Bounds on the spin states of a dimer of σ-, π- and δ-bonded ions with 10 electrons

The cluster has eight orbitals and 10 electrons, with model parameters in eV:
- ion A: orbitals σ, π, π′ and δ at ε = 0, with σ raised by 0.3; U = 3, J = 0.7
- ion B: orbitals σ, π, π′ and δ at ε = −1, with σ raised by 0.3; U = 3, J = 0.7
Each atom has Σ εᵢnᵢ + U Σ nᵢ↑nᵢ↓, plus Kanamori's (U − 5J/2)nᵢnⱼ − 2J Sᵢ·Sⱼ + J(c†ᵢ↑c†ᵢ↓cⱼ↓cⱼ↑ + h.c.) for each pair of its orbitals. The hopping −t Σσ (c†ᵢσ cⱼσ + h.c.) has t = 1.2 for A(σ)–B(σ); t = 0.6 for A(π)–B(π) and A(π′)–B(π′); t = 0.15 for A(δ)–B(δ).

E(S) is this finite model's lowest energy with total spin S, measured from 21.9 eV, the rounded minimum without hopping. Which spin is lowest, and how much of the Hilbert space does a proof need?

Bounds are rounded outwards (lower ones down, upper ones up, after a tiny safety margin that can shift even round values). Unless stated otherwise, differences and percentages come from the printed numbers.

Write n(s) for an atom with n electrons and spin s. The atomic multiplets used below are
- A: 4(2) at 5.7; 4(1) at 8.438, 8.5, 9.9 and 9.962; 5(3/2) at 13.5 and 13.8; 5(1/2) at 15.6; 6(1) at 22.2 and 22.5
- B: 4(2) at 1.7; 4(1) at 4.438; 5(3/2) at 8.5 and 8.8; 5(1/2) at 10.466 and 10.6; 6(1) at 16.2 and 16.5; 6(0) at 17.6

Sort the states of spin S into classes by the multiplet on each atom. If a state's parts have lengths xₖ, then ⟨H⟩ ≥ Σ fₖxₖ² − 2Σ τₖₗxₖxₗ, where fₖ is class k's atomic energy and τₖₗ, for l < k, is the norm of the hopping between two classes. So this comparison matrix's lowest eigenvalue bounds E(S) from below. H also conserves the parity of the electron count in each of {A(σ), B(σ)}, {A(π), B(π)}, {A(π′), B(π′)} and {A(δ), B(δ)}, so each parity sector can have its own matrix, and E(S) is at least the least of their bounds. Numerically a lowest state lies in (even, even, even, even) for S = 0, (even, odd, even, odd) for S = 1 and (even, odd, odd, even) for S = 2. There the matrix has 67 classes for S = 0, 75 classes for S = 1 and 27 classes for S = 2, of which the table lists the main ones.

class | A B | f | τ to earlier rows, S = 0 | τ to earlier rows, S = 1 | τ to earlier rows, S = 2 | x² at the bound, S = 2 | true weight
1 | 4(2) 6(1) | 0 | no such state | – | – | 0.239 | 0.339
2 | 5(3/2) 5(3/2) | 0.1 | – | 0.252 to 1 | 0.600 to 1 | 0.273 | 0.332
3 | 5(3/2) 5(3/2) | 0.7 | – | no such state | no such state | – | –
4 | 4(2) 6(0) | 1.4 | no such state | no such state | – | 0.032 | 0.025
5 | 6(1) 4(2) | 2 | no such state | 0.252 to 2 | 0.600 to 2 | 0.028 | 0.026
6 | 5(1/2) 5(3/2) | 2.2 | no such state | 0.787 to 5 | 0.609 to 5 | 0.049 | 0.025
7 | 5(3/2) 5(1/2) | 2.2 | no such state | 0.787 to 1 | 0.609 to 1, 0.853 to 4 | 0.081 | 0.042
8 | 5(3/2) 5(1/2) | 2.366 | no such state | 1.18 to 1 | 0.915 to 1, 0.747 to 4 | 0.056 | 0.056
9 | 4(1) 6(1) | 2.8 | 0.704 to 2 | 0.709 to 2, 0.429 to 6, 0.346 to 7, 0.528 to 8 | 0.497 to 2, 0.861 to 6, 0.497 to 7, 0.915 to 8 | 0.049 | 0.022
10 | 4(1) 6(1) | 3.038 | 1.16 to 2, 0.548 to 3 | 1.06 to 2, 0.472 to 6, 0.472 to 7, 0.0660 to 8 | 0.818 to 2, 0.818 to 6, 0.818 to 7, 0.157 to 8 | 0.055 | 0.044
11 | 4(1) 6(1) | 4.2 | 0.757 to 2 | 0.447 to 2, 0.284 to 6, 0.284 to 7 | 0.0866 to 2, 0.433 to 6, 0.433 to 7 | 0.003 | 0.00008
12 | 5(1/2) 5(1/2) | 4.3 | 0.741 to 9, 0.818 to 10, 0.561 to 11 | 0.697 to 9, 0.668 to 10, 0.418 to 11 | no such state | – | –
13 | 4(1) 6(1) | 4.562 | 0.763 to 2, 0.831 to 3, 0.539 to 12 | 0.696 to 2, 0.311 to 6, 0.311 to 7, 0.100 to 8, 0.440 to 12 | 0.539 to 2, 0.539 to 6, 0.539 to 7, 0.238 to 8 | 0.017 | 0.011
14 | 6(1) 4(1) | 5.038 | 1.16 to 2, 0.548 to 3, 0.818 to 12 | 1.06 to 2, 0.472 to 6, 0.472 to 7, 0.328 to 8, 0.668 to 12 | 0.818 to 2, 0.818 to 6, 0.818 to 7, 0.780 to 8 | 0.027 | 0.022
the rest | … | … | … | … | … | 0.091 | 0.056

With their entries unrounded, the whole matrices' lowest eigenvalues are at least −1.800, −2.303 and −1.854. Next, keep all states below a cut in f. Alone they give an upper bound. Keeping their coupling to the rest, whose own block is replaced by floors from its comparison matrix, gives a lower bound. For S = 2 the cuts keep 22, 192, 358, 411 and 420 of 420 states. The last row is a verified diagonalization, and the others took 22 s in all.

method | E(0) | E(1) | E(2)
classes by charge alone | ≥ −2.688 | ≥ −3.545 | ≥ −2.962
classes by multiplet | ≥ −1.883 | ≥ −2.609 | ≥ −2.036
classes by multiplet and parity | ≥ −1.800 | ≥ −2.303 | ≥ −1.854
cut at 1 eV | [−1.800, 0.101] | [−2.303, −0.299] | [−1.854, −0.599]
cut at 3 eV | [−1.800, −0.107] | [−2.297, −0.811] | [−1.486, −0.887]
cut at 6 eV | [−1.456, −1.005] | [−1.509, −1.326] | [−1.457, −1.398]
cut at 10 eV | [−1.295, −1.250] | [−1.447, −1.433] | [−1.457, −1.456]
cut at 16 eV | [−1.287, −1.286] | [−1.447, −1.446] | [−1.457, −1.456]
all states | [−1.2867, −1.2866] | [−1.4466, −1.4465] | [−1.4570, −1.4569]

For S = 2 the multiplet bound in the sector shown misses the last row's upper end by 0.3971 eV, or 27% of |E(2)|, which measures the gain from hopping. Making the true state's couplings between classes all negative accounts for 26% of the unrounded slack; that part is interference around loops of classes. The ground state is a quintet, as the same diagonalization puts the spins not shown at or above −1.19 eV, and the triplet is 10.3 to 10.5 meV higher. Given its upper bound, the rows down to the cut at 10 eV already exclude the other spins shown. Comparing the bounds by multiplet and parity with each other would wrongly favour S = 1.

With every hopping scaled, the bound by multiplet and parity and a Lanczos vector give these brackets.

factor | E(0) | E(1) | E(2) | width/|E(2)|
0.25 | [0.0049, 0.0112] | [−0.1314, −0.1254] | [−0.1630, −0.1567] | 4.0%
0.5 | [−0.312, −0.254] | [−0.488, −0.424] | [−0.517, −0.459] | 13%
1.5 | [−4.216, −2.867] | [−5.078, −2.931] | [−3.690, −2.865] | 29%
2 | [−7.010, −4.784] | [−8.090, −4.692] | [−5.684, −4.461] | 27%